Moment bounds for a ligand-bridged pair of ions of spin 1/2 and 3/2, with a hole

The cluster has five orbitals and five electrons, with model parameters in eV:
- ion A: orbital d₁ at ε = −1; U = 5
- ligand L: orbital p at ε = 0; no interaction
- ion B: orbitals d₁, d₂ and d₃ at ε = −7.8; U = 5, J = 0.8
Each atom has Σ εᵢnᵢ + U Σ nᵢ↑nᵢ↓, plus Kanamori's (U − 5J/2)nᵢnⱼ − 2J Sᵢ·Sⱼ + J(c†ᵢ↑c†ᵢ↓cⱼ↓cⱼ↑ + h.c.) for each pair of its orbitals. The hopping −t Σσ (c†ᵢσ cⱼσ + h.c.) has t = 1.2 for A(d₁)–L(p) and B(d₁)–L(p).

E(S) is this finite model's lowest energy with total spin S, measured from −16.6 eV, the rounded minimum without hopping. Do high-degree operators on single atoms or bilinears between atoms give the better lower bound?

Bounds are rounded outwards (lower ones down, upper ones up, after a tiny safety margin that can shift even round values). Gaps and percentages come from the printed numbers, and those marked ≤ are rounded up.

Writing n(s) for n electrons with spin s, the interacting atoms have these lowest energies at and near their fillings:
- A: 0(0) at 0; 1(1/2) at −1; 2(0) at 3
- B: 2(0) at −11.4; 2(1) at −13; 3(1/2) at −13.2; 3(3/2) at −15.6; 4(0) at −10; 4(1) at −11.6

Without hopping, a lowest state has 1(1/2) on A, 1(1/2) on L and 3(3/2) on B, at −1 − 15.6. With it, numerical eigenvectors give E(1/2) ≤ −1.15402, E(3/2) ≤ −2.02128 and E(5/2) ≤ 0.0001. For certified lower bounds we minimize ⟨H⟩ over symmetric moments that make ⟨X†Y⟩ positive semidefinite for X and Y in one list for the whole cluster, in a state annihilated by Σnᵢ − 5, by the total Sᶻ − S and S⁺, and by operators that lead to an impossible sector. The list always has 1, c, c† and the bilinears within each atom.

One route adds the bilinears between atoms, which gives the D, Q and G conditions. The other makes each interacting atom's density matrix positive, and adds the spin-½ parts of its cubic operators c†cc and quintic ones c†c†ccc, with adjoints, in which just one orbital, a hopping one, appears an odd number of times. For example, with B's orbitals numbered in order, the commutator of c₁↑ with that atom's energy is −7.8c₁↑ + 5n₁↓c₁↑ + 2.6n₂↑c₁↑ + 3.4n₂↓c₁↑ − 0.8S⁻₂c₁↓ + 0.8c†₁↓c₂↓c₂↑ + 2.6n₃↑c₁↑ + 3.4n₃↓c₁↑ − 0.8S⁻₃c₁↓ + 0.8c†₁↓c₃↓c₃↑. Spin dressing adds Sᶻc↑ + S⁻c↓, with an ion's spin and another atom's hopping electron.

constraints | moments for each S | seconds | E(1/2) ≥ | E(3/2) ≥ | gap/|E(3/2)|
atomic density matrices | 97, 97 | 0.4 | −3.364 | −3.140 | 55%
those + cubic | 125, 125 | 0.8 | −2.193 | −2.129 | 5.3%
those + cubic + quintic | 185, 185 | 2.2 | −2.193 | −2.126 | 5.2%
DQG | 119, 119 | 0.5 | −1.274 | −2.02129 | ≤0.01%
DQG + atomic density matrices | 157, 157 | 0.7 | −1.271 | −2.02129 | ≤0.01%
both routes | 225, 225 | 2.4 | −1.2528 | −2.02129 | ≤0.01%
both + spin dressing | 348, 348 | 5.4 | −1.2116 | −2.02129 | ≤0.01%

For the quartet, which hopping takes down to −2.02 eV, DQG ends within 0.01 meV, while the atomic route leaves 104.72 meV. The trial states put the doublet 867.26 meV above the quartet, and the table proves at least 809.68 meV. These are some uncertified optimal moments for S = 3/2, each rounded on its own, where a hop is Σσ (c†c + h.c.).

mean of | first row | with cubic | DQG | last row | trial state, symmetrized
electrons in A(d₁) | 1.000 | 0.863 | 0.823 | 0.823 | 0.823
electrons in L(p) | 1.000 | 1.135 | 1.186 | 1.186 | 1.186
electrons in B(d₁) | 1.000 | 1.002 | 0.991 | 0.991 | 0.991
electrons in B(d₂) | 1.000 | 1.000 | 1.000 | 1.000 | 1.000
spin squared on A | 0.750 | 0.577 | 0.535 | 0.535 | 0.535
spin squared on B | 3.553 | 3.538 | 3.547 | 3.547 | 3.547
hop A(d₁)–L(p) | 1.606 | 1.486 | 1.551 | 1.551 | 1.551
hop L(p)–B(d₁) | 1.142 | 0.877 | 0.800 | 0.800 | 0.800
spin product of A and B | 0.161 | 0.190 | 0.346 | 0.346 | 0.346

Scaling every hopping changes the comparison as follows.

S | factor | E(S) ≤ | with cubic | gap | DQG | gap
1/2 | 0.25 | −0.0758 | −0.261 | 244% | −0.1056 | 39%
1/2 | 0.5 | −0.2998 | −0.806 | 169% | −0.3769 | 26%
1/2 | 2 | −3.8993 | −5.371 | 38% | −3.9336 | 0.88%
1/2 | 4 | −10.3854 | −12.032 | 16% | −10.4001 | 0.14%
3/2 | 0.25 | −0.22640 | −0.2574 | 14% | −0.22641 | ≤0.01%
3/2 | 0.5 | −0.72432 | −0.8021 | 11% | −0.72433 | ≤0.01%
3/2 | 2 | −5.05753 | −5.1539 | 1.9% | −5.05754 | ≤0.01%
3/2 | 4 | −11.60029 | −11.6485 | 0.42% | −11.60030 | ≤0.01%